Moment bounds for a ligand-centred triangle of ions of spin 1, 1/2 and 1/2

The cluster has six orbitals and eight electrons, with model parameters in eV:
- ion A: orbitals d₁ and d₂ at ε = −2; U = 3, J = 0.5
- ions B and C: orbital d₁ at ε = 0; U = 3
- ligand L: orbitals x and y at ε = −6; U = 4, J = 1.2
Each atom has Σ εᵢnᵢ + U Σ nᵢ↑nᵢ↓, plus Kanamori's (U − 5J/2)nᵢnⱼ − 2J Sᵢ·Sⱼ + J(c†ᵢ↑c†ᵢ↓cⱼ↓cⱼ↑ + h.c.) for each pair of its orbitals. The hopping −t Σσ (c†ᵢσ cⱼσ + h.c.) has t = 1.5 for A(d₁)–L(x); t = −0.75 for B(d₁)–L(x) and C(d₁)–L(x); t = 1.3 for B(d₁)–L(y); t = −1.3 for C(d₁)–L(y).

E(S) is this finite model's lowest energy with total spin S, measured from −14.5 eV, the rounded minimum without hopping. Do high-degree operators on single atoms or bilinears between atoms give the better lower bound?

Bounds are rounded outwards (lower ones down, upper ones up). Gaps and percentages come from the printed numbers, and those marked ≤ are rounded up.

Writing n(s) for n electrons with spin s, the interacting atoms have these lowest energies at and near their fillings:
- A: 1(1/2) at −2; 2(0) at −1.5; 2(1) at −2.5; 3(1/2) at 0.5
- B and C: 0(0) at 0; 1(1/2) at 0; 2(0) at 3
- L: 2(0) at −9.2; 2(1) at −11.6; 3(1/2) at −12; 4(0) at −12

Without hopping, a lowest state has 2(1) on A, 1(1/2) on B, 1(1/2) on C and 4(0) on L, at −2.5 − 12. With it, numerical eigenvectors give E(0) ≤ −1.92798, E(1) ≤ −1.94528 and E(2) ≤ −1.73163. For certified lower bounds we minimize ⟨H⟩ over symmetric moments that make ⟨X†Y⟩ positive semidefinite for X and Y in one list for the whole cluster, in a state annihilated by Σnᵢ − 8, by the total Sᶻ − S and S⁺, and by operators that lead to an impossible sector. The list always has 1, c, c† and the bilinears within each atom.

One route adds the bilinears between atoms, which gives the D, Q and G conditions. The other makes each interacting atom's density matrix positive, and adds the spin-½ parts of its cubic operators c†cc and quintic ones c†c†ccc, with adjoints, in which just one orbital, a hopping one, appears an odd number of times. For example, with A's orbitals numbered in order, the commutator of c₁↑ with that atom's energy is −2c₁↑ + 3n₁↓c₁↑ + 1.5n₂↑c₁↑ + 2n₂↓c₁↑ − 0.5S⁻₂c₁↓ + 0.5c†₁↓c₂↓c₂↑. Spin dressing adds Sᶻc↑ + S⁻c↓, with an ion's spin and another atom's hopping electron.

constraints | moments for each S | seconds | E(0) ≥ | E(1) ≥ | E(2) ≥ | gap/|E(1)|
atomic density matrices | 88, 176, 176 | 0.2 | −3.367 | −2.618 | −1.7445 | 35%
those + cubic | 193, 386, 386 | 0.7 | −2.318 | −2.229 | −1.73165 | 15%
those + cubic + quintic | 353, 706, 706 | 2.6 | −2.298 | −2.211 | −1.73164 | 14%
DQG | 237, 578, 578 | 1.7 | −1.9492 | −1.94591 | −1.73164 | 0.032%
DQG + atomic density matrices | 244, 590, 590 | 3.1 | −1.9492 | −1.94589 | −1.73164 | 0.031%
both routes | 461, 1024, 1024 | 10 | −1.9434 | −1.94586 | −1.73164 | 0.030%
both + spin dressing | 713, 1575, 1575 | 34 | −1.9365 | −1.94586 | −1.73164 | 0.030%

For the triplet, which hopping takes down to −1.95 eV, the atomic route leaves 422 times the gap that DQG does. The trial states put the singlet 17.3 meV above the triplet, and the table proves at least 8.78 meV. These are some uncertified optimal moments for S = 1, each rounded on its own, where a hop is Σσ (c†c + h.c.).

mean of | first row | with cubic | DQG | last row | trial state, symmetrized
electrons in A(d₁) | 1.433 | 1.120 | 1.165 | 1.165 | 1.165
electrons in A(d₂) | 1.069 | 1.155 | 1.000 | 1.000 | 1.000
electrons in B(d₁) | 1.025 | 1.131 | 1.139 | 1.139 | 1.139
electrons in C(d₁) | 1.025 | 1.131 | 1.139 | 1.139 | 1.139
electrons in L(x) | 1.816 | 1.743 | 1.829 | 1.830 | 1.830
electrons in L(y) | 1.632 | 1.719 | 1.727 | 1.727 | 1.727
spin squared on A | 1.373 | 1.586 | 1.789 | 1.789 | 1.790
spin squared on B | 0.731 | 0.631 | 0.612 | 0.612 | 0.612
spin squared on C | 0.731 | 0.631 | 0.612 | 0.612 | 0.612
hop A(d₁)–L(x) | 0.633 | 0.865 | 0.697 | 0.697 | 0.697
hop B(d₁)–L(x) | −0.316 | −0.415 | −0.217 | −0.217 | −0.216
hop B(d₁)–L(y) | 1.096 | 0.795 | 0.819 | 0.820 | 0.820
hop C(d₁)–L(x) | −0.316 | −0.415 | −0.217 | −0.217 | −0.216
spin product of A and B | 0.038 | 0.013 | 0.003 | 0.003 | 0.004

Scaling every hopping changes the comparison as follows, leaving out S = 2 (within 1 meV throughout).

S | factor | E(S) ≤ | with cubic | gap | DQG | gap
0 | 0.25 | −0.13861 | −0.1428 | 3.0% | −0.13877 | 0.12%
0 | 0.5 | −0.5337 | −0.5868 | 9.9% | −0.5355 | 0.34%
0 | 2 | −7.3914 | −7.713 | 4.4% | −7.4199 | 0.39%
0 | 4 | −20.8319 | −20.983 | 0.73% | −20.8476 | 0.075%
1 | 0.25 | −0.13867 | −0.1423 | 2.6% | −0.13869 | ≤0.02%
1 | 0.5 | −0.53476 | −0.5795 | 8.4% | −0.53488 | 0.022%
1 | 2 | −6.24873 | −6.721 | 7.6% | −6.24913 | ≤0.01%
1 | 4 | −16.51596 | −16.943 | 2.6% | −16.51603 | ≤0.01%